Order of two Bloch levels at Γ in a centred rectangular lattice with plane group c2mm

A particle in the infinite continuum has H = −∇² + V, with

V = 3 C₁ + 1.5 C₂ + 0.8 C₃
C₁ = cos x cos y
C₂ = cos 2x
C₃ = cos 2y

The coordinates are the phases bᵢ·r of the conventional cell's reciprocal basis, so ∇² = ∂x² + 2∂y², with energies in units of ħ²b₁²/2m. Reciprocal vectors G = (h, j) have integer entries with h + j even, and |G|² = h² + 2j².

At Bloch vector k = (0, 0), sector A is even under (x, y) → (−x, y), and odd under (x, −y). Sector B is odd under (−x, y) and (x, −y). Bound their lowest levels, E_A and E_B, and Δ = E_B − E_A.

Bounds are rounded outwards (lower ones down, upper ones up). Percentages, and bounds on Δ for this V, come from the printed numbers.

Term by term V ≥ −(3×1 + 1.5×1 + 0.8×1) = −5.3, and subdividing the cell proves V ≥ v = −2.31.

Sector A has symmetrized waves of kinetic energy 3, 8, 11, …, of which six are needed.

function | kinetic energy t | mean square
f₁ = cos x sin y | 3 | 1/4
f₂ = sin 2y | 8 | 1/2
f₃ = cos 3x sin y | 11 | 1/4
f₄ = cos 2x sin 2y | 12 | 1/4
f₅ = cos x sin 3y | 19 | 1/4
f₆ = sin 4y | 32 | 1/2

C₁f₁ = (1/4) f₂ + (1/4) f₄
C₂f₁ = (1/2) f₁ + (1/2) f₃
C₃f₁ = −(1/2) f₁ + (1/2) f₅
Vf₁ = 0.35 f₁ + 0.75 f₂ + 0.75 f₃ + 0.75 f₄ + 0.4 f₅
C₁f₂ = (1/2) f₁ + (1/2) f₅
C₂f₂ = f₄
C₃f₂ = (1/2) f₆
Vf₂ = 1.5 f₁ + 1.5 f₄ + 1.5 f₅ + 0.4 f₆

So f₁ has energy θ = 3 + 0.35 = 3.35, and squared couplings (after normalization) w₂ = 0.75²×2 = 1.125, w₃ = 0.75² = 0.5625, w₄ = 0.75² = 0.5625 and w₅ = 0.4² = 0.16. Orthogonal to f₁ and f₂, H ≥ t + v ≥ 11 − 2.31 = 8.69. So E = 2.981 is a lower bound if the Schur complement of H − E on f₁ and f₂ is nonnegative. Each other function lowers that by at most the product of its couplings over t + v − E, which leaves 1/4 × [[a, b], [b, c]], with
a = 0.369 − 0.5625/5.709 − 0.5625/6.709 − 0.16/13.709 ≥ 0.1749
c = 10.038 − 2.25/6.709 − 2.25/13.709 − 0.32/26.709 ≥ 9.5265
|b| = |1.5 − 1.125/6.709 − 0.6/13.709| ≤ 1.2886
As a > 0 and ac ≥ b², E_A ≥ 2.981. From above, f₁ + u f₂ has energy (3.35 + 3 u + 16 u²)/(1 + 2 u²), and u = −0.15 gives E_A ≤ 3.120.

Sector B starts at t = 3, 11, 12, …, of which seven are needed.

function | t | mean square
g₁ = sin x sin y | 3 | 1/4
g₂ = sin 3x sin y | 11 | 1/4
g₃ = sin 2x sin 2y | 12 | 1/4
g₄ = sin x sin 3y | 19 | 1/4
g₅ = sin 4x sin 2y | 24 | 1/4
g₆ = sin 5x sin y | 27 | 1/4
g₇ = sin 3x sin 3y | 27 | 1/4

C₁g₁ = (1/4) g₃
C₂g₁ = −(1/2) g₁ + (1/2) g₂
C₃g₁ = −(1/2) g₁ + (1/2) g₄
Vg₁ = −1.15 g₁ + 0.75 g₂ + 0.75 g₃ + 0.4 g₄
C₁g₂ = (1/4) g₃ + (1/4) g₅
C₂g₂ = (1/2) g₁ + (1/2) g₆
C₃g₂ = −(1/2) g₂ + (1/2) g₇
Vg₂ = 0.75 g₁ − 0.4 g₂ + 0.75 g₃ + 0.75 g₅ + 0.75 g₆ + 0.4 g₇

Here θ = 3 − 1.15 = 1.85, and w₂ = 0.75² = 0.5625, w₃ = 0.75² = 0.5625 and w₄ = 0.4² = 0.16. Keeping g₁ and g₂, with E = 1.715 below 12 − 2.31:
a = 0.135 − 0.5625/7.975 − 0.16/14.975 ≥ 0.0537
c = 8.885 − 0.5625/7.975 − 0.5625/19.975 − 0.7225/22.975 ≥ 8.7548
|b| = |0.75 − 0.5625/7.975| ≤ 0.6795
As a > 0 and ac ≥ b², E_B ≥ 1.715. From above, g₁ + u g₂ has energy (1.85 + 1.5 u + 10.6 u²)/(1 + u²), and u = −0.085 gives E_B ≤ 1.787.

So far −1.405 ≤ Δ ≤ −1.194, which already puts B lower. Now let P project on a sector's n functions of least kinetic energy, listed above or not. Ritz's upper bound ignores the rest. Schur's lower bound keeps the couplings to them, but lowers V to −2.31 among them. Aronszajn's lowers W = V + 2.31 ≥ 0 to WP(PWP)⁻¹PW, and also bounds the second level, which Temple's inequality needs.

sector | n | Ritz (upper) | Schur | Aronszajn | Temple | (upper − best lower)/splitting | time
A | 1 | 3.35 | 2.77 | 2.86 | 2.53 | 38% | 2 ms
A | 3 | 3.049 | 3.014 | 3.018 | 2.996 | 2.4% | 2 ms
A | 8 | 3.02403 | 3.02371 | 3.02372 | 3.02228 | 0.024% | 2 ms
A | 18 | 3.02374605 | 3.02374602 | 3.02374602 | 3.02374572 | 2.3×10⁻⁶% | 2 ms
B | 1 | 1.85 | 1.68 | 1.70 | 1.67 | 12% | 2 ms
B | 3 | 1.7403 | 1.7311 | 1.7313 | 1.7233 | 0.70% | 2 ms
B | 7 | 1.731950 | 1.731896 | 1.731897 | 1.731745 | 0.0041% | 3 ms
B | 16 | 1.73189998 | 1.73189997 | 1.73189997 | 1.73189993 | 7.7×10⁻⁷% | 3 ms

Hence −1.29184608 ≤ Δ ≤ −1.29184604, and B is lower. Among all the levels at this k (uncertified), E_A is band 5 and E_B is band 2.

First-order perturbation theory gives Δ = −1.5. Second order gives 3.35 − 1.125/5 − 0.5625/8 − 0.5625/9 − 0.16/16 ≈ 2.982 for A, which is provably too low, by about 3.2% of |Δ|. For B it gives 1.85 − 0.5625/8 − 0.5625/9 − 0.16/16 ≈ 1.707, which is provably too low, by about 1.9% of |Δ|.

By Hellmann–Feynman, ⟨C⟩ is a level's slope in that term's amplitude. The means in the converged states are uncertified, and the last column is proved.

term | mean in f₁ | in state A | in g₁ | in state B | Δ without the term
C₁ | 0 | −0.16 | 0 | −0.03 | [−1.49, −1.48]
C₂ | 1/2 | 0.40 | −1/2 | −0.57 | [0.191, 0.192]
C₃ | −1/2 | −0.49 | −1/2 | −0.52 | [−1.27, −1.26]

Removing C₂ reverses the order.